Casimir bounds for Cr₄ as a square with coupled diagonals

All 4 sites are Cr³⁺ (s = 3/2). H = Σ J Sᵢ·Sⱼ over 6 bonds (model values, cm⁻¹):
J = 20 on 1–3, 2–4
J = 12 on 1–2, 1–4, 2–3, 3–4
Bound E₀, the lowest of its 256 energies, by splitting H into solvable pieces.

Bounds are rounded outwards (lower ones down, upper ones up). Gaps come from the printed bounds.

If H is a sum of pieces, E₀ is at least the sum of their lowest eigenvalues. S(A) sums the spins on the sites A, so S(A)² = Σ s(s+1) + 2Σ Sᵢ·Sⱼ. Two such spins of sizes a and b, coupled to c (written a ⊗ b → c), have S(A)·S(B) = [c(c+1) − a(a+1) − b(b+1)]/2. Images are under the 8 symmetries generated by (2 4) and (1 2)(3 4).

Minimizing each bond, E₀ ≥ −4×12×(3/2)×(3/2 + 1) − 2×20×(3/2)×(3/2 + 1) = −330. That would need S₁·S(2,3,4) = −3×3.75 = −11.25, below its minimum −8.25.

A star is a site with some of its neighbours. A linear program shares the couplings among stars:
  2 S₁·S(2,3,4) ≥ −2×(3/2)×(9/2 + 1) = −16.5; likewise S₂·S(1,3,4), S₃·S(1,2,4) and S₄·S(1,2,3)
  4 S₁·S(2,3) ≥ −4×(3/2)×(3 + 1) = −24 [8 images]
Pairs in several pieces get their full J: 2×4 + 2×2 = 12 on 1–2; 4×4 + 2×2 = 20 on 1–3 (and pairs equivalent by symmetry). So E₀ ≥ −4×16.5 − 8×24 = −258. No weights do better: ⟨Sᵢ·Sⱼ⟩ = −2.25 on 1–2, 1–4, 2–3, 3–4; −3.75 on 1–3, 2–4 obeys all such inequalities at this energy. But it makes S(1,2,3,4)² = 15 + 2×(−4×2.25 − 2×3.75) = −18, below its minimum 0.

Adding triangles and tetrahedra:
  6 S(1,2,3,4)² ≥ 0
  8 S₁·S₃ ≥ −8×(3/2)×(3/2 + 1) = −30; likewise S₂·S₄
Pairs in several pieces get their full J: 12 + 8 = 20 on 1–3 (and pairs equivalent by symmetry). Subtract the squares' s(s+1) terms, 24×3.75 = 90. So E₀ ≥ −2×30 − 90 = −150.

Any state's mean energy bounds E₀ from above. A collinear state with 2, 3 down frustrates 1–4, 2–3 and gives −2×45 − 2×27 + 2×27 = −90. In a coupled state Sᵢ acts as gᵢS(A) (projection theorem), with g = 1 at first. Joining A to B adds the energy K times the product S(A)·S(B), where K = Σ J gᵢgⱼ over the bonds between them:
  S₂ with S₄, 3/2 ⊗ 3/2 → 0: product (0 − 3.75 − 3.75)/2 = −3.75, K = 20, energy −75.
  S₁ with S₃, 3/2 ⊗ 3/2 → 0: product (0 − 3.75 − 3.75)/2 = −3.75, K = 20, energy −75.
So E₀ ≤ −2×75 = −150, with S = 0.

method | certified E₀ | relative gap to −150.00
6 bonds | ≥ −330.00 | 120%
+ 16 stars | ≥ −258.00 | 72%
+ 5 triangles and tetrahedra | ≥ −150.00 | 0
SDP, ⟨O†O⟩ ≥ 0 for O linear in the spins (2 moments, <0.1 s) | ≥ −150.0001 | <0.001%
SDP, O quadratic (8 moments, <0.1 s) | ≥ −150.0001 | <0.001%
collinear | ≤ −90.00 | 40%
coupled | ≤ −150.00 | 0

The bounds meet: E₀ = −150 cm⁻¹ exactly, and the coupled state minimizes every piece of the last split at once.